A particle in a floor plan of 13 rectangles

· A B C D ·
E F G H I J
K L M · · ·

The columns are 2, 1, 1, 2, 1 and 4 wide, and the rows, from the top, 2, 1 and 3 high. Bound the lowest eigenvalue λ of the continuum −∇² in the lettered region, with ψ = 0 on its walls. Where is the coarse lower bound's slack?

Bounds are rounded outwards (lower ones down, upper ones up). Gaps come from the printed bounds.

Enlarging the region lowers λ, so the enclosing 11×6 box gives λ ≥ π²(1/121 + 1/36) ≥ 0.3557. Rounding it into a disc of the same area 33 also lowers it (Faber–Krahn), so λ ≥ 2.4048²π/33 ≥ 0.5505. Along a wall-to-wall chord of length ℓ, the kinetic energy is at least π²/ℓ² per unit probability. Summed over the axis-parallel chords through a point, 1/ℓ² is 1/121 + 1/36 = 157/4356 in F and G; 1/36 + 1/25 = 61/900 in A and B; 1/121 + 1/16 = 137/1936 in E; 1/36 + 1/16 = 13/144 in L and M; 1/121 + 1/9 = 130/1089 in H and I; 1/16 + 1/16 = 1/8 in K; and no less in C, D and J. So λ ≥ 157π²/4356 ≥ 0.3557.

The inscribed 4×4 rectangle EFGKLM gives λ ≤ π²/8 ≤ 1.234. A better trial state mixes the normalized ground states of three rectangles, each extended by zero: u₁ on EFGKLM (4×4, level 1.234), u₂ on ABCDFGHI (5×3, level 1.492) and u₃ on ABFGLM (2×6, level 2.742). Where they overlap, (∫uᵢuⱼ, ∫∇uᵢ·∇uⱼ) is (0.0173, −0.0966) for u₁u₂; (0.486, 0.434) for u₁u₃; (0.273, 0.184) for u₂u₃. These are rounded to the safe side, and ψ = 10u₁ + 4u₂ + u₃ has ∫ψ² ≥ 130.288 and ∫|∇ψ|² ≤ 152.438, so λ ≤ 1.171.

Hersch's method gives each shared edge its own number p, and adds p∫ψ² over that edge to the energy on one side and −p∫ψ² on the other, which changes nothing in total. Each rectangle then separates into intervals with these Robin coefficients at their ends (∞ at walls), and λ is at least the lowest rectangle's level. The table gives each interval's two coefficients and its ground state, with rounded constants and coordinates measured within the rectangle, and adds up the exact levels, each rounded down.

rectangle | x ends: ground state | y ends: ground state | level ≥
A | (∞, −0.4): sin(1.26x) | (−0.83, ∞): sinh(0.752(2−y)) | 1.598 − 0.566 = 1.032
B | (0.4, 0.21): cos(0.757x − 0.49) | (−0.15, ∞): sin(0.676(2−y)) | 0.572 + 0.457 = 1.029
C | (−0.21, 1.03): sin(0.352(2−x) + 0.33) | (0.33, ∞): sin(0.952(2−y)) | 0.123 + 0.906 = 1.029
D | (−1.03, ∞): sinh(0.301(1−x)) | (0.64, ∞): sin(1.06(2−y)) | −0.091 + 1.118 = 1.027
E | (∞, −0.68): sinh(0.539x) | (−0.51, ∞): sin(1.15(1−y)) | −0.291 + 1.333 = 1.042
F | (0.68, 0.08): cos(0.802x − 0.70) | (−0.2, 0.83): cos(0.618y + 0.31) | 0.643 + 0.381 = 1.024
G | (−0.08, 0.85): cos(0.744x + 0.11) | (0.36, 0.15): cos(0.693y − 0.48) | 0.554 + 0.479 = 1.033
H | (−0.85, 0.73): cosh(0.854(2−x) + 1.3) | (∞, −0.33): sin(1.33y) | −0.730 + 1.761 = 1.031
I | (−0.73, 2.97): sin(0.203(1−x) + 0.068) | (∞, −0.64): sin(1.00y) | 0.041 + 1.005 = 1.046
J | (−2.97, ∞): sinh(2.97(4−x)) | (∞, ∞): sin(πy) | −8.821 + 9.869 = 1.048
K | (∞, −0.11): sin(0.708x) | (∞, 0.51): sin(0.727y) | 0.501 + 0.529 = 1.030
L | (0.11, 0.62): cos(0.798x − 0.14) | (∞, 0.2): sin(0.627y) | 0.636 + 0.392 = 1.028
M | (−0.62, ∞): sin(1.03(1−x)) | (∞, −0.36): sinh(0.165y) | 1.057 − 0.028 = 1.029

Hence λ ≥ 1.024, set by F. Subdividing tightens this. Each row below uses the optimal p on its grid for the lower bound, and Rayleigh–Ritz with piecewise biquadratic functions for the upper one. Graded parts grow as 1:3:5:… from both ends.

parts per side | numbers p | functions | lower | upper | gap/upper | time
1 | 17 | 35 | 1.030 | 1.116 | 7.7% | 8 ms
2 equal | 86 | 173 | 1.066 | 1.106 | 3.6% | 30 ms
4 equal | 380 | 761 | 1.086 | 1.103 | 1.5% | 60 ms
8 equal | 1592 | 3185 | 1.0947 | 1.1015 | 0.62% | 0.2 s
8 graded | 1592 | 3185 | 1.0971 | 1.1009 | 0.35% | 0.3 s
16 graded | 6512 | 13025 | 1.0997 | 1.1008 | 0.10% | 0.9 s

The certificate's 1.024 closes 86% of the gap between Faber–Krahn's 0.5505 and the upper bound 1.1008.

With undivided rectangles, the best p makes all 13 levels equal, and their Lagrange multipliers act as probabilities. On the best trial state the 13 inequalities have a total slack of 1.1008 − 1.030 ≈ 0.071. The shares, uncertified, are:

rectangle | multiplier | trial probability | slack
K | 25.1% | 29.5% | 1.2%
L | 25.0% | 28.6% | 4.6%
F | 9.5% | 8.2% | 33.0%
M | 6.8% | 7.6% | 11.1%
G | 8.4% | 6.1% | 30.0%
C | 8.2% | 5.8% | 0.8%
B | 7.5% | 5.7% | 1.9%
E | 3.7% | 4.1% | 6.5%
A | 2.7% | 2.1% | 5.5%
H | 2.7% | 2.0% | 5.0%
the other three together | 0.4% | 0.3% | 0.4%